NO¹⁴⁺ at a bond length of 0.15: a lower bound from the local energy, built term by term

An electron moves around two fixed nuclei on the z axis: A, of charge 8, at z = −0.075, and B, of charge 7, at z = 0.075. Its distances are a from A and b from B. E is the ground-state energy. In atomic units, without the constant Coulomb energy between A and B,
  H = −∇²/2 + V, with V = −8/a − 7/b.
A large variational calculation gives E ≈ −78.6031 (computed), and the continuum starts at 0. The task is to prove a lower bound without a basis set.

Use the prolate spheroidal coordinates λ = 20(a + b)/3 and μ = 20(a − b)/3, and let p = λ² − μ², so that λ ≥ 1, −1 ≤ μ ≤ 1 and V = 40μ/(3p) − 200λ/p. The lowest state is unique and has no nodes, so it is a function of λ and μ. With Δ = ∇²,
  |∇λ|² = 1600(λ² − 1)/(9p), |∇μ|² = 1600(1 − μ²)/(9p), ∇λ·∇μ = 0, Δλ = 3200λ/(9p), Δμ = −3200μ/(9p).

The local energy of φ = exp(−S) is
  W = Hφ/φ = V + ΔS/2 − |∇S|²/2.
For any state ψ of this form, integration by parts gives ⟨ψ|H − W|ψ⟩ = ∫|∇ψ − ψ∇φ/φ|²/2 ≥ 0, so E ≥ inf W (Barta's inequality). Here S must be finite inside the region. It may have cusps, but no kink across a surface, which would add a delta function to W. W is concave in the coefficients of S, so optimizing them is a convex problem with one constraint for each configuration, and only a few constraints are active. Adding a multiple of f to S changes W at the rate Δf/2 − ∇S·∇f. It can raise the best bound by at most its coefficient times the sum of these rates, weighted by the active constraints' Lagrange multipliers. Limits are for ε → 0⁺. Where W diverges, the constraint is that its leading coefficient is not negative, and the rates are those of that coefficient. The rates use the printed coefficients. Multipliers and optimized values are only computed. The multipliers add up to 1, apart from those where W diverges, and negligible ones are left out. “Proved” means that W ≥ the bound, with its denominators cleared, was verified rigorously for all configurations by Bernstein subdivision. Proved bounds are rounded down, and the gaps and their percentages come from the bounds and E as printed.

Start with S = αλ + βμ, for which
  W = −800α²(λ² − 1)/(9p) − 800β²(1 − μ²)/(9p) + 200(8α − 9)λ/(9p) + 40(3 − 40β)μ/(9p).
With β = 0.075 and α = 1.13, E ≥ −114 is proved, which leaves a gap of 35 to the computed E.
At the optimum, the active constraints are:
  (1) λ = 3, μ = 1 (on the axis, 0.15 from B): W = −800α²/9 + 200α/3 − 200β/9 − 220/3, multiplier 1
  (2) λ = 1, μ = ε − 1 (at A): εW → 800α/9 + 800β/9 − 320/3, multiplier 0.87
  (3) λ = 1 + ε, μ = 1 (at B): εW → 800α/9 − 800β/9 − 280/3, multiplier 0.62
Constraint (1) lies on μ = 1, where
  W = −800α²/9 + 40(3 − 40β)/(9(λ² − 1)) + 200(8α − 9)λ/(9(λ² − 1)).

Each new term comes from a scan of simple ones, with constants sized from the variational wave function. Every candidate in turn is added, with all the coefficients roughly optimized, and one is picked by how much of the gap it closes, with a penalty for a long Δf. The other candidates shown are sampled afterwards, favouring those that gain, but leaving out any that beat it or nearly tie. Pairs of the candidates shown are tried too, though some may be skipped. A pair is kept only if it looks clearly better than those tried that include the term picked and have no tiny coefficient. The search also tries dropping a term that it added earlier, or changing any constant in it. These tries are reported only when they are adopted.

Round 1. About 25 candidates are tried for a term γf, including these:
  f = ln(4 + μ), Δf = (1600(μ² − 1)/(4 + μ)² − 3200μ/(4 + μ))/(9p).
  f = 1/(4 + μ), Δf = (3200μ/(4 + μ)² + 3200(1 − μ²)/(4 + μ)³)/(9p).
  f = λ/(1 + λ), Δf = 3200/(9(1 + λ)²(λ² − μ²)).
  f = ln(1 + λ), Δf = 1600/(9(λ² − μ²)).
  f = μ², Δf = 3200(1 − 3μ²)/(9p).
  f = λμ², Δf = 3200(λ − 2λμ²)/(9p).
  f = ln(2 + λ), Δf = (3200λ/(2 + λ) − 1600(λ² − 1)/(2 + λ)²)/(9p).
With all the coefficients optimized again:
  f | rates at (1), (2), (3) | weighted sum | best γ | bound
  ln(4 + μ) | −4.4, 30, −18 | 11 | 5.1 | −83
  1/(4 + μ) | 0.89, −9.9, 3.6 | −5.5 | −9.8 | −85
  λ/(1 + λ) | −11, 22, 22 | 22 | no gain (meaning under about 1% of what is left to gain)
  ln(1 + λ) | −39, 44, 44 | 27 | no gain
  μ² | −44, −180, −180 | −310 | −0.15 | −81
  λμ² | −270, −89, −89 | −400 | −0.18 | −92
  ln(2 + λ) | −30, 30, 30 | 15 | no gain
Keep μ², so that S = αλ + βμ + γμ².
With γ = −0.154, β = 0.09 and α = 0.88, E ≥ −81 is proved, which leaves a gap of 2.4.
At the optimum, the active constraints are:
  (1) λ = 1.73, μ = −0.52 (0.091 from A): multiplier 0.73
  (2) λ = 1.72, μ = 0.81 (0.068 from B): multiplier 0.27

Round 2. About 25 candidates are tried for a term δf, including these:
  f = μ³, Δf = 3200(μ − 2μ³)/(3p).
  f = ln(2 + μ), Δf = (1600(μ² − 1)/(2 + μ)² − 3200μ/(2 + μ))/(9p).
  f = ln(1 + λ).
  f = λ², Δf = 3200(3λ² − 1)/(9p). It makes ε²W → −3200δ²/9 at λ = 1/ε + 1, μ = 0, so δ = 0.
  f = ln(1.3 + μ), Δf = (1600(μ² − 1)/(1.3 + μ)² − 3200μ/(1.3 + μ))/(9p).
With all the coefficients optimized again:
  f | rates at (1), (2) | weighted sum | best δ | bound
  μ³ | −56, −50 | −54 | −0.0055 | −80.76
  ln(2 + μ) | 4.0, −22 | −3.0 | −0.12 | −80.62
  ln(1 + λ) | −9.3, −10 | −9.5 | −0.20 | −79.10
  ln(1.3 + μ) | −11, −31 | −16 | −0.016 | −80.68
Keep ln(1 + λ), so that S = αλ + βμ + γμ² + δ ln(1 + λ).
With δ = −0.199, γ = −0.15, β = 0.09 and α = 0.943, E ≥ −79.13 is proved, which leaves a gap of 0.53.
At the optimum, the active constraints are:
  (1) λ = 1.57, μ = −0.51 (0.080 from A): multiplier 0.63
  (2) λ = 1.59, μ = 0.81 (0.059 from B): multiplier 0.24
  (3) λ = 1/ε + 1, μ = 0 (far away, in the midplane): W → −800α²/9, multiplier 0.13
Constraint (3) lies on λ = 1/ε + 1, where
  W → −800α²/9.

Round 3. About 19 candidates are tried for a term ηf, including these:
  f = λ/(1 + λ).
  f = λμ².
  f = ln(2 − μ), Δf = (3200μ/(2 − μ) − 1600(1 − μ²)/(2 − μ)²)/(9p).
  f = ln(2 + μ).
With all the coefficients optimized again:
  f | rates at (1), (2), (3) | weighted sum | best η | bound
  λ/(1 + λ) | −3.3, −4.6, 0 | −3.2 | −0.013 | −79.06
  λμ² | 57.4, −117, 0 | 8.1 | no gain
  ln(2 − μ) | −15.3, 48.9, 0 | 2.1 | 0.055 | −79.06
  ln(2 + μ) | 4.4, −28, 0 | −3.9 | −0.11 | −78.80
Keep ln(2 + μ), so that S = αλ + βμ + γμ² + δ ln(1 + λ) + η ln(2 + μ).
With η = −0.11, δ = −0.201, γ = −0.165, β = 0.1402 and α = 0.9415, E ≥ −78.802 is proved, which leaves a gap of 0.20.
At the optimum, the active constraints are:
  (1) λ = 1.58, μ = 0.58 (0.075 from B): multiplier 0.42
  (2) λ = 1.58, μ = −0.56 (0.077 from A): multiplier 0.4
  (3) λ = 1/ε + 1, μ = 0 (far away, in the midplane): W → −800α²/9, multiplier 0.13
  (4) λ = 1.6, μ = −1 (on the axis, 0.045 from A): multiplier 0.05
Constraint (4) lies on μ = −1, where
  W = 1600δλ/(9(1 + λ)(λ² − 1)) − 800δ/(9(1 + λ)²) + 40(40β − 80γ + 40η − 3)/(9(λ² − 1)) + 200(8α − 9)λ/(9(λ² − 1)) − 800(α + δ/(1 + λ))²/9.

Round 4. About 16 candidates are tried for a term ζf, including these:
  f = μ/λ, Δf = −3200(μ/λ³ + μ/λ)/(9p).
  f = ln(1.3 + μ).
  f = 1/(1.3 + μ), Δf = (3200μ/(1.3 + μ)² + 3200(1 − μ²)/(1.3 + μ)³)/(9p).
  f = μ/(1 + λ), Δf = (−3200μ/(1 + λ) − 3200λμ/(1 + λ)² + 3200μ(λ² − 1)/(1 + λ)³)/(9p).
  f = ln(1.3 − μ), Δf = (3200μ/(1.3 − μ) − 1600(1 − μ²)/(1.3 − μ)²)/(9p).
With all the coefficients optimized again:
  f | rates at (1), (2), (3), (4) | weighted sum | best ζ | bound
  μ/λ | −14.4, 8.02, 0, 39.0 | −0.89 | no gain
  ln(1.3 + μ) | −30, −8.2, 0, 380 | 3.1 | 0.0025 | −78.795
  1/(1.3 + μ) | 20, 80, 0, −1300 | −25 | −0.00041 | −78.793
  μ/(1 + λ) | −14.4, 10.3, 0, 38.0 | −0.028 | no gain
  ln(1.3 − μ) | 6.5, −25, 0, −50 | −9.8 | −0.0077 | −78.731
Keep ln(1.3 − μ), so that S = αλ + βμ + γμ² + δ ln(1 + λ) + η ln(2 + μ) + ζ ln(1.3 − μ).
With ζ = −0.008, η = −0.128, δ = −0.202, γ = −0.1701, β = 0.1452 and α = 0.9411, E ≥ −78.736 is proved, which leaves a gap of 0.13.

In all, S = 0.9411λ + 0.1452μ − 0.1701μ² − 0.202 ln(1 + λ) − 0.128 ln(2 + μ) − 0.008 ln(1.3 − μ)
gives E ≥ −78.736. The gap is 0.38% of the first one, and 0.17% of the binding energy. Optimized, all the terms give −78.731, and leaving out one that was added earlier would give:
  without μ²: −81.8
  without ln(1 + λ): −80.56
  without ln(2 + μ): −79.10